A sum of squares for spinless fermions on a graph of six sites and seven bonds

The c are fermion operators, and n = c†c. There are N particles. Enclose the lowest eigenvalue E₀ of
  (a) H = 3n₁n₂ + 3n₁n₃ + 3n₂n₃ + 3n₃n₄ + 3n₄n₅ + 3n₄n₆ + 3n₅n₆ + (2c†₁c₂ + 2c†₁c₃ + 2c†₂c₃ + 2c†₃c₄ + 2c†₄c₅ + 2c†₄c₆ + 2c†₅c₆ + h.c.); N = 3
  (b) H = −n₁n₂ − n₁n₃ − n₂n₃ − n₃n₄ − n₄n₅ − n₄n₆ − n₅n₆ − (2c†₁c₂ + 2c†₁c₃ + 2c†₂c₃ + 2c†₃c₄ + 2c†₄c₅ + 2c†₄c₆ + 2c†₅c₆ + h.c.); N = 4

Bounds are rounded outwards (lower ones down, upper ones up). Unless stated otherwise, percentages come from the rounded numbers as printed.

(a) The aim is to write the energy as a constant plus squares A†A, whose means cannot be negative. H is unchanged by complex conjugation and the site permutations (1 5 2 6)(3 4) and (1 2). Average the ground state over the group that these generate, and write ≃ between operators that then have equal means. Then H ≃ 8c†₁c₂ + 16c†₁c₃ + 4c†₃c₄ + 6n₁n₂ + 12n₁n₃ + 3n₃n₄. Take
  A₁ = 10c₁ + 9c₂ + 10c₃ + 3c₄ − c₅
    A₁†A₁ = 100n₁ + 81n₂ + 100n₃ + 9n₄ + n₅ + (90c†₁c₂ + 100c†₁c₃ + 30c†₁c₄ − 10c†₁c₅ + 90c†₂c₃ + 27c†₂c₄ − 9c†₂c₅ + 30c†₃c₄ − 10c†₃c₅ − 3c†₄c₅ + h.c.) ≃ 182n₁ + 109n₃ + 180c†₁c₂ + 374c†₁c₃ + 94c†₁c₄ − 38c†₁c₅ + 60c†₃c₄
  A₂ = 2c†₅ − 2c†₆ − n₄c†₅ + n₄c†₆ + 2n₅c†₆ − 2n₆c†₅
    A₂†A₂ = 8 − 6n₄ − 8n₅ − 8n₆ + 7n₄n₅ + 7n₄n₆ + 8n₅n₆ − 8n₄n₅n₆ + (n₄c†₅c₆ + h.c.) ≃ 8 − 16n₁ − 6n₃ + 8n₁n₂ + 14n₁n₃ + 2n₃c†₁c₂ − 8n₁n₂n₃
  A₃ = 5c†₂ − 6c†₃ + 5c†₄ − 4c†₅
    A₃†A₃ = 102 − 25n₂ − 36n₃ − 25n₄ − 16n₅ + (30c†₂c₃ − 25c†₂c₄ + 20c†₂c₅ + 30c†₃c₄ − 24c†₃c₅ + 20c†₄c₅ + h.c.) ≃ 102 − 41n₁ − 61n₃ + 100c†₁c₃ − 98c†₁c₄ + 40c†₁c₅ + 60c†₃c₄
  A₄ = c†₄c†₅ − c†₄c†₆ (a Q condition, as squares of pairs c†c† are called)
    A₄†A₄ = 2 − 2n₄ − n₅ − n₆ + n₄n₅ + n₄n₆ + (c†₅c₆ − n₄c†₅c₆ + h.c.) ≃ 2 − 2n₁ − 2n₃ + 2c†₁c₂ + 2n₁n₃ − 2n₃c†₁c₂
  (Σn − 3) ≃ −3 + 4n₁ + 2n₃, whose mean is 0
Let W = 2A₁†A₁ + 45A₂†A₂ + 2A₃†A₃ + 45A₄†A₄ + 132(Σn − 3), and compare it with the energy term by term:
operator | coefficient in W | in 60H
c†₁c₂ | 2·180 + 45·2 = 450 | 480
c†₁c₃ | 2·374 + 2·100 = 948 | 960
c†₃c₄ | 2·60 + 2·60 = 240 | 240
n₁n₂ | 45·8 = 360 | 360
n₁n₃ | 45·14 + 45·2 = 720 | 720
n₃n₄ | 0 | 180
n₁ | 2·182 + 45·(−16) + 2·(−41) + 45·(−2) + 132·4 = 0 | 0
c†₁c₄ | 2·94 + 2·(−98) = −8 | 0
c†₁c₅ | 2·(−38) + 2·40 = 4 | 0
n₃ | 2·109 + 45·(−6) + 2·(−61) + 45·(−2) + 132·2 = 0 | 0
n₃c†₁c₂ | 45·2 + 45·(−2) = 0 | 0
n₁n₂n₃ | 45·(−8) = −360 | 0
1 | 45·8 + 2·102 + 45·2 + 132·(−3) = 258 | 0
So 60H ≃ W − 258 + 30c†₁c₂ + 12c†₁c₃ + 8c†₁c₄ − 4c†₁c₅ + 180n₃n₄ + 360n₁n₂n₃. As ⟨W⟩ ≥ 0 and products of n's have means in [0, 1] and the other terms in [−½, ½], E₀ ≥ (−258 − 15 − 6 − 4 − 2)/60 = −19/4 = −4.75.

For an upper bound, take the state (unnormalized; a ket lists its sites' occupations, and its own creation operators stand in the order of those sites):
  3|110010⟩ − 3|110001⟩ − 4|101010⟩ + 4|101001⟩ + 4|100110⟩ − 4|100101⟩ + 3|100011⟩ + 4|011010⟩ − 4|011001⟩ − 4|010110⟩ + 4|010101⟩ − 3|010011⟩ on sites 1, 2, 3, 4, 5 and 6, with ⟨c†₁c₂⟩ = ⟨c†₅c₆⟩ = −73/164, ⟨c†₁c₃⟩ = ⟨c†₂c₃⟩ = ⟨c†₄c₅⟩ = ⟨c†₄c₆⟩ = −6/41, ⟨c†₃c₄⟩ = −16/41, ⟨n₁n₂⟩ = ⟨n₅n₆⟩ = 9/82, ⟨n₁n₃⟩ = ⟨n₂n₃⟩ = ⟨n₄n₅⟩ = ⟨n₄n₆⟩ = 8/41, ⟨n₃n₄⟩ = 0
This gives 8·(−73/164) + 16·(−6/41) + 4·(−16/41) = −306/41 from the hopping and 6·(9/82) + 12·(8/41) = 3 from the interaction. So ⟨H⟩ = −183/41 ≤ −4.4634.

Hence −4.75 ≤ E₀ ≤ −4.4634, a gap of 3.8% of the energy that the trial state gains by hopping (7.463). Numerically (uncertified) E₀ ≈ −4.4641, so the lower bound has over 99% of the slack. Of the unrounded lower bound's slack in the ground state, in shares rounded to add up, the squares in turn hold 12%, 0%, 11%, 0%, and the leftover terms 77%.

(b) Average as before. Then H ≃ −8c†₁c₂ − 16c†₁c₃ − 4c†₃c₄ − 2n₁n₂ − 4n₁n₃ − n₃n₄. Take
  A₁ = 3c₃ − 6c₄ + 4c₅ + 4n₅c₄ − 4n₆c₅
    A₁†A₁ = 9n₃ + 36n₄ + 16n₅ − 32n₄n₅ − 16n₅n₆ − (18c†₃c₄ − 12c†₃c₅ + 24c†₄c₅ − 12n₅c†₃c₄ + 12n₆c†₃c₅ − 24n₆c†₄c₅ + h.c.) ≃ 16n₁ + 45n₃ − 48c†₁c₃ + 24c†₁c₄ − 36c†₃c₄ − 16n₁n₂ − 32n₁n₃ + 48n₁c†₂c₃ − 24n₁c†₂c₄ + 24n₁c†₃c₄
  A₂ = 6c†₃ + 6c†₄ + 4c†₆ − 4n₅c†₆ + 3n₆c†₄
    A₂†A₂ = 88 − 36n₃ − 36n₄ − 16n₅ + 29n₆ − 45n₄n₆ + 16n₅n₆ − (36c†₃c₄ + 24c†₃c₆ + 36c†₄c₆ − 24n₅c†₃c₆ − 36n₅c†₄c₆ + 18n₆c†₃c₄ + h.c.) ≃ 88 + 13n₁ − 72n₃ − 72c†₁c₃ − 48c†₁c₄ − 72c†₃c₄ + 16n₁n₂ − 45n₁n₃ + 72n₁c†₂c₃ + 48n₁c†₂c₄ − 36n₁c†₃c₄
  A₃ = 3c†₄ + 3c†₅ + 4c†₆ + n₆c†₄ + n₆c†₅
    A₃†A₃ = 34 − 9n₄ − 9n₅ − 2n₆ − 7n₄n₆ − 7n₅n₆ − (9c†₄c₅ + 16c†₄c₆ + 16c†₅c₆ + 7n₆c†₄c₅ + h.c.) ≃ 34 − 11n₁ − 9n₃ − 32c†₁c₂ − 50c†₁c₃ − 7n₁n₂ − 7n₁n₃ − 14n₁c†₂c₃
  A₄ = n₃ − n₄ − c†₃c₄ + c†₄c₃ (a G condition, as squares of one-body operators are called)
    A₄†A₄ = 2n₃ + 2n₄ − 4n₃n₄ − (2c†₃c₄ + h.c.) ≃ 4n₃ − 4c†₃c₄ − 4n₃n₄
  (Σn − 4) ≃ −4 + 4n₁ + 2n₃, whose mean is 0
Let W = 2A₁†A₁ + A₂†A₂ + 12A₃†A₃ + 12A₄†A₄ + 22(Σn − 4):
operator | in W | in 48H
c†₁c₂ | 12·(−32) = −384 | −384
c†₁c₃ | 2·(−48) − 72 + 12·(−50) = −768 | −768
c†₃c₄ | 2·(−36) − 72 + 12·(−4) = −192 | −192
n₁n₂ | 2·(−16) + 16 + 12·(−7) = −100 | −96
n₁n₃ | 2·(−32) − 45 + 12·(−7) = −193 | −192
n₃n₄ | 12·(−4) = −48 | −48
n₃ | 2·45 − 72 + 12·(−9) + 12·4 + 22·2 = 2 | 0
n₁c†₃c₄ | 2·24 − 36 = 12 | 0
c†₁c₄ | 2·24 − 48 = 0 | 0
n₁c†₂c₄ | 2·(−24) + 48 = 0 | 0
n₁c†₂c₃ | 2·48 + 72 + 12·(−14) = 0 | 0
n₁ | 2·16 + 13 + 12·(−11) + 22·4 = 1 | 0
1 | 88 + 12·34 + 22·(−4) = 408 | 0
So 48H ≃ W − 408 − n₁ − 2n₃ + 4n₁n₂ + n₁n₃ − 12n₁c†₃c₄. Thus E₀ ≥ (−408 − 1 − 2 − 6)/48 = −139/16 = −8.6875.

For an upper bound, take the state:
  4|111100⟩ + 4|111010⟩ + 4|111001⟩ + 3|110110⟩ + 3|110101⟩ + |101110⟩ + |101101⟩ − |011110⟩ − |011101⟩ on sites 1, 2, 3, 4, 5 and 6, with ⟨c†₁c₂⟩ = −1/35, ⟨c†₁c₃⟩ = ⟨c†₂c₃⟩ = 3/35, ⟨c†₃c₄⟩ = 12/35, ⟨c†₄c₅⟩ = ⟨c†₄c₆⟩ = 8/35, ⟨c†₅c₆⟩ = 27/70, ⟨n₁n₂⟩ = 33/35, ⟨n₁n₃⟩ = ⟨n₂n₃⟩ = 5/7, ⟨n₃n₄⟩ = 2/7, ⟨n₄n₅⟩ = ⟨n₄n₆⟩ = 11/70, ⟨n₅n₆⟩ = 0
This gives −4·(−1/35) − 8·(3/35) − 4·(12/35) − 8·(8/35) − 4·(27/70) = −186/35 from the hopping and −33/35 − 2·(5/7) − 2/7 − 2·(11/70) = −104/35 from the interaction. So ⟨H⟩ = −58/7 ≤ −8.2857.

Hence −8.6875 ≤ E₀ ≤ −8.2857, a gap of 7.6% of the energy that the trial state gains by hopping (5.314). Numerically E₀ ≈ −8.2971, so the lower bound has 97% of the slack. The squares hold 51%, 3%, 8%, 5%, and the leftover terms 33%.